Magnetization steps of spins 1/2 on a Möbius ladder with 11 rungs

All 22 sites have spin s = 1/2. H = Σ J Sᵢ·Sⱼ over 33 bonds:
J = 2 on 1–12, 2–13, 3–14, 4–15, 5–16, 6–17, 7–18, 8–19, 9–20, 10–21, 11–22
J = 1 on the path 1–2–…–22, 1–22
Bound the lowest energy E(S) of each total spin. With M the total Sᶻ, which M are provably the ground state's in H − hM?

Bounds on E(S) are rounded outwards (lower ones down, upper ones up). Gaps, steps and percentages come from the printed numbers.

The polarized state has E(11) = 22×0.25 + 11×0.5 = 11. A magnon Σ uᵢS⁻ᵢ lowers this by ε if εuᵢ = Σⱼ J sⱼ(uᵢ − uⱼ). Here Σⱼ J sⱼ is 2 on every site, which leads to ε(ε − 4)(ε⁵ − (11/2)ε⁴ + 11ε³ − (77/8)ε² + (55/16)ε − 11/32)²(ε⁵ − (29/2)ε⁴ + 83ε³ − (1875/8)ε² + (5223/16)ε − 5741/32)² = 0. The largest ε is 4. Magnons are bosons whose hard cores and SᶻSᶻ repulsion (J > 0) only raise the energy, so E(11 − k) ≥ 11 − 4k, and ε is the saturation field. A mode with this ε has u = 1 on {1,3,5,7,9,11,13,15,17,19,21} and −1 on {2,4,6,8,10,12,14,16,18,20,22}.

For S = 5, split H − 2M into solvable pieces and their symmetry images, whose minima add up to a lower bound. S(A) sums the spins on the sites A, and a ⊗ b → c gives the sizes of two spins and of their sum. M′ is a piece's own M:
  S(1,11)·S(12,22) − M′ is least at 1 ⊗ 1 → 0: −2 − 1×0 = −2 [11 images]
Bonds in several pieces get their full J: 2×1 = 2 on 1–12 (and bonds equivalent by symmetry). The pieces' fields total 2×1 = 2 on every site. The sum is −11×2 = −22, so at M = S, E(S) ≥ −22 + 2S.

A moment bound minimizes ⟨H⟩ requiring only ⟨O†O⟩ ≥ 0 for spin polynomials O of a given degree (at degree 3, scalars and vectors on connected sites), and that S² acts as S(S+1) in the moments used. From degree 2 it also uses two facts about a sector's lowest state: ⟨[H, Sᵢ·Sⱼ×Sₖ]⟩ = 0, and ⟨[O, [H, O]]⟩ ≥ 0 for O = Σ c Sᵢ·Sⱼ. At S = 5 the sizes are 11 (<0.1 s), 591 (2 s) and 1197 (5 s) moments. Certified bounds on E(S), with the pieces retuned for each S:
S | multiplets | magnons ≥ | pieces ≥ | degree 1 ≥ | degree 2 ≥ | degree 3 ≥ | trial ≤
10 | 21 | 7.000 | 7.000 | −13.001 | 6.999 | 6.999 | 7.000
9 | 209 | 3.000 | 3.000 | −16.637 | 2.856 | 3.035 | 3.088
8 | 1309 | −1.000 | −1.000 | −19.910 | −0.973 | −0.757 | −0.645
7 | 5775 | −5.000 | −5.000 | −22.819 | −4.543 | −4.277 | −4.113
6 | 19,019 | −9.000 | −9.000 | −25.364 | −7.790 | −7.451 | −7.250
5 | 48,279 | −13.000 | −12.000 | −27.546 | −10.657 | −10.258 | −10.018
4 | 95,931 | −17.000 | −14.000 | −29.364 | −13.123 | −12.701 | −12.415
3 | 149,226 | −21.000 | −16.000 | −30.819 | −15.203 | −14.775 | −14.457
2 | 177,650 | −25.000 | −18.000 | −31.910 | −16.910 | −16.482 | −16.175
1 | 149,226 | −29.000 | −20.000 | −32.637 | −18.206 | −17.857 | −17.624
0 | 58,786 | −33.000 | −22.000 | −33.001 | −18.923 | −18.907 | −18.905

Relative to the spectrum's width, about 11 + 18.905 = 29.905, the worst gaps to the trial energies are 47% for magnons (at S = 0), 10% for pieces (at S = 0), 67% for degree 1 (at S = 10), 2.5% for degree 2 (at S = 3) and 1.1% for degree 3 (at S = 3).

M = S is lowest wherever its trial energy − hS is below the lower bound − hS′ of every other spin S′. That proves these steps below saturation:
  M = 0 between h = 0 and −17.857 + 18.905 = 1.048
  M = 7 between h = −4.113 + 7.451 = 3.338 and −0.757 + 4.113 = 3.356
  M = 8 between h = −0.645 + 4.277 = 3.632 and 3.035 + 0.645 = 3.68
  M = 9 between h = 3.088 + 0.757 = 3.845 and 7 − 3.088 = 3.912
  M = 10 between h = 7 − 3.035 = 3.965 and 11 − 7 = 4
The widest of these, at M = 0, spans 26% of the saturation field. The table leaves M = 1, 2, 3, 4, 5 and 6 undecided. The graph is bipartite, so Lieb–Mattis gives S = 0 at h = 0 without any numerics.